Ground-state bootstrap of a double well coupled to two harmonic modes

On the whole of ℝ³, with ħ = 1, H = ½(p_x² + p_y² + p_z²) + V and
  V = 0.5(x² − 1)² + 0.5(y − x²)² + (z − x²/2)².
Bound the ground energy E₀ on both sides.

Bounds, including derived ones, are rounded outwards (lower ones down, upper ones up). Widths, growth factors and percentages come from the printed numbers, and keep two significant digits.

Expanded, V = 1.25x⁴ − x²y − x²z − x² + 0.5y² + z² + 0.5. The ground state is invariant under x → −x. The partial derivatives of V are
  V_x = 5x³ − 2xy − 2xz − 2x
  V_y = −x² + y
  V_z = −x² + 2z
Stationarity, ⟨[H, O]⟩ = 0, gives
  O = xp_x: ⟨p_x²⟩ = 5⟨x⁴⟩ − 2⟨x²y⟩ − 2⟨x²z⟩ − 2⟨x²⟩
  O = yp_y: ⟨p_y²⟩ = −⟨x²y⟩ + ⟨y²⟩
  O = zp_z: ⟨p_z²⟩ = −⟨x²z⟩ + 2⟨z²⟩
  O = p_y: −⟨x²⟩ + ⟨y⟩ = 0
  O = p_z: −⟨x²⟩ + 2⟨z⟩ = 0
So E₀ = ⟨ε⟩, with ε = 3.75x⁴ − 2.5x²y − 2.5x²z − 2x² + y² + 2z² + 0.5.

Every state has ⟨O†O⟩ ≥ 0, and the ground state also has ⟨O†[H, O]⟩ ≥ 0, as O cannot lower its energy. For O = ∂_x + W, with a polynomial W, these are ⟨P⟩ ≥ 0 and ⟨N⟩ ≥ 0, where
  P = xV_x + W² − W_x, N = ½V_xx − 2WV_x + 0.5|∇W|², and likewise in the other variables.

From below:
  O = ∂_x + 0.5x: P₁ = 5x⁴ − 2x²y − 2x²z − 1.75x² − 0.5
  O = ∂_y + y − x²: P₂ = x⁴ − 3x²y + 2y² − 1
  O = ∂_z + 1.4z − 0.7x²: P₃ = 0.49x⁴ − 2.96x²z + 3.96z² − 1.4
  ε − 0.5P₁ − 0.5P₂ − 0.5P₃ = 0.505x⁴ − 0.02x²z − 1.125x² + 0.02z² + 1.95
This equals 1.3 + vᵀGv, where the positive pivots of G's Gaussian elimination show that it is a sum of squares:
  v = (z, x², 1), G = [0.02, −0.01, 0; −0.01, 0.505, −0.5625; 0, −0.5625, 0.65], pivots ≈ 0.020, 0.50, 0.017
Hence E₀ ≥ 1.3.

From above:
  O = ∂_x + 4.2x: N₄ = −42x⁴ + 16.8x²y + 16.8x²z + 24.3x² − y − z + 7.82
  O = ∂_y + y: N₅ = 2x²y − 2y² + 1
  O = ∂_z + 1.4z: N₆ = 2.8x²z − 5.6z² + 1.98
  −ε − 0.09N₄ − 0.51N₅ − 0.36N₆ − 0.07V_y − 0.03V_z = 0.03x⁴ − 0.032x²y − 0.02x²z − 0.087x² + 0.02y² + 0.016z² + 0.02y + 0.03z − 2.4266
This equals −2.53 + vᵀGv:
  v = (z, y, x², 1), G = [0.016, 0, −0.01, 0.015; 0, 0.02, −0.016, 0.01; −0.01, −0.016, 0.03, −0.0435; 0.015, 0.01, −0.0435, 0.1034], pivots ≈ 0.016, 0.020, 0.011, 0.022
Hence E₀ ≤ 2.53.

Give weight 1 to x and weight 2 to y, z and each momentum. Both conditions, for all O up to a total weight, and stationarity, for products of two such O, form a semidefinite program in the moments. Its least and greatest ⟨H⟩ bound E₀, and its duals are checked exactly. The width between the bounds is relative to the zero-point energy, E₀ − min V ≈ 1.97.

constraints | free moments | lower | upper | width | seconds
⟨V⟩ with position moments only | 9 | 0 | none | — | 0.009
weight 2, without ⟨O†[H, O]⟩ ≥ 0 | 6 | 1.32 | none | — | 0.01
weight 2 (8 operators) | 6 | 1.32 | 2.47 | 0.58 | 0.02
weight 3 (14 operators) | 15 | 1.957 | 2.14 | 0.093 | 0.04
weight 4 (35 operators) | 31 | 1.97066 | 1.97122 | 2.8×10⁻⁴ | 0.2
weight 5 (56 operators) | 69 | 1.9707917 | 1.9707951 | 1.7×10⁻⁶ | 0.9
weight 6 (112 operators) | 107 | 1.97079396 | 1.97079397 | 5.1×10⁻⁹ | 9

Trial states give E₀ ≤ 2.024 (Hartree product) and E₀ ≤ 1.97079420 (24 oscillator states a variable). The bootstrap's upper bound passes the first at weight 4.

With constraints left out at weight 4, each bound's distance from the opposite end of the best interval, [1.97079396, 1.97079397], grows by the factor in brackets:

restriction | lower | upper
⟨O†O⟩ only without momenta | 1.81 (×1200) | 2.011 (×94)
⟨O†[H, O]⟩ ≥ 0 only to weight 3, stationarity kept | 1.9670 (×28) | 2.14 (×400)
⟨O†O⟩ only to weight 3 | 1.9683 (×19) | 1.9796 (×21)
no O of weight 4 acts on x | 1.958 (×95) | 2.13 (×370)
no O of weight 4 acts on y | 1.97031 (×3.6) | 1.9784 (×18)

The same constraints bound other means. The further columns are uncertified.

mean of | certified at weight 4 | a loose optimum at weight 2, without ⟨O†[H, O]⟩ ≥ 0 | Hartree product state
y | [0.45748, 0.45803] | 1.10 | 0.41
z | [0.22874, 0.22902] | 0.55 | 0.21
x² | [0.45748, 0.45803] | 1.10 | 0.41
y² | [0.76143, 0.76196] | 1.72 | 0.67
z² | [0.42309, 0.42323] | 0.66 | 0.40
x²y² | [0.44669, 0.44755] | not fixed | 0.27
yz | [0.13428, 0.13454] | 0.61 | 0.084
x²z² | [0.22614, 0.22650] | not fixed | 0.16
x⁴ | [0.50330, 0.50405] | 1.22 | 0.40

O = x + 0.4xy + 0.26xz − 0.16x³ has zero mean, ⟨O[H, O]⟩ ≤ 0.6475 and ⟨O²⟩ ≥ 0.6741, so E₁ − E₀ ≤ 0.961 (diagonalization gives 0.877). The variance of y is at least 0.551, so the dipole sum rule makes its polarizability at least 4 × 0.551² ≥ 1.214. A Gaussian with variances 0.34, 0.5 and 0.35, centred at (0, 0.34, 0.17), gives E₀ ≤ 2.082, above the best upper bound by 5.6% of the zero-point energy.